Glauber dynamics of the three-state Potts model on the kagome lattice

Every site of the kagome lattice (each site has 4 neighbours) has a colour a, b or c. A configuration's weight has a factor 3/2 per bond with equal colours. At rate 1 each site is redrawn given the rest. Bound the generator's least nonzero decay rate Δ, for all large periodic systems whose sides are multiples of 6 cells.

All bounds and ranges are rounded outwards (lower limits down, upper ones up). The percentage width comes from the printed bounds.

Dobrushin's bound. A one-site difference between two coupled copies heals at rate 1. It spreads to a neighbour no faster than its influence, the total variation by which it changes that neighbour's law. So Δ ≥ 1 − Σ influence. Throughout, outside neighbours are treated as independent, even if shared or adjacent, which only adds cases. A site's law, as one neighbour (the partner) changes, with one row for each value of its odds, up to symmetry:
other neighbours | odds a:b:c without the partner | odds if the partner is a, b, c | influence
abc | 1:1:1 | 3:2:2, 2:3:2, 2:2:3 | 1/7
aab | 9:6:4 | 27:12:8, 9:9:4, 3:2:2 | 171/1034
aaa | 27:8:8 | 81:16:16, 27:12:8, 27:8:12 | 756/5311
With the largest influences rounded up, 1 − (4·0.1654) gives Δ ≥ 0.3384.

Pairs. Minus the generator is a sum H of projectors hₓ = 1 − (conditional average over site x), which commute unless adjacent, so H² ≥ H + Σ{h,h′} over bonds. Also {h,h′} ≥ −c(h + h′), with c the two sites' maximal correlation given the rest. The largest distinct values:
their odds without each other | joint weights | c²
27:8:8, 9:6:4 | [[729,324,216], [144,144,64], [144,96,96]] | 0.02242
9:6:4, 9:6:4 | [[81,36,24], [36,36,16], [24,16,16]] | 0.02607
9:6:4, 9:4:6 | [[243,72,108], [108,72,72], [72,32,72]] | 0.02390
9:6:4, 6:9:4 | [[27,27,12], [12,27,8], [8,12,8]] | 0.02535
9:6:4, 1:1:1 | [[27,18,18], [12,18,12], [8,8,12]] | 0.02306
9:6:4, 6:4:9 | [[81,36,81], [36,36,54], [24,16,54]] | 0.02132
So c ≤ 0.1615. Then 1 − (4·0.1615) gives Δ ≥ 0.354.

Clusters. A semidefinite program shares the products in H² among the bonds and the connected sets of k sites, so that each set's Σb{h,h′} + Σah is ≥ 0 for every boundary. Then Δ ≥ 1 − Σa, summed over the sets that contain a site.
k | shapes | boundary cases | Δ ≥ (each a constant) | Δ ≥ (each a depends on the neighbours) | unknowns in the latter | seconds
2 | 1 | 55 | 0.354 | 0.377 | 30 | 0.09
3 | 2 | 441 | 0.372 | 0.395 | 135 | 10
Without the positive products of non-neighbours, k = 3 gives 0.393.

Upper bound. Δ ≤ ⟨H²⟩/⟨H⟩ for any test function. Take Σεₓuₓ, with u = 1, 0, 0 on a, b, c and ε of one sign. With dₓ = hₓuₓ, the ratio is 1 + 2Σ_bonds Re(ε*ε′)⟨dd′⟩/Σ_sites |ε|²⟨d²⟩. Each average lies between its extremes over all boundary conditions of a surrounding patch:
patch | ⟨d²⟩ | ⟨dd′⟩ | Δ ≤
7 sites (0.03 s) | 0.185 to 0.222 | −0.0321 to −0.0237 | 0.573
10 sites (0.06 s) | 0.19 to 0.218 | −0.0313 to −0.0247 | 0.547
12 sites (0.2 s) | 0.194 to 0.215 | −0.0307 to −0.0251 | 0.534
Per cell, the last is 1 + (−12·0.0251)/(3·0.215). So 0.395 ≤ Δ ≤ 0.534, a width of 26% of the upper bound.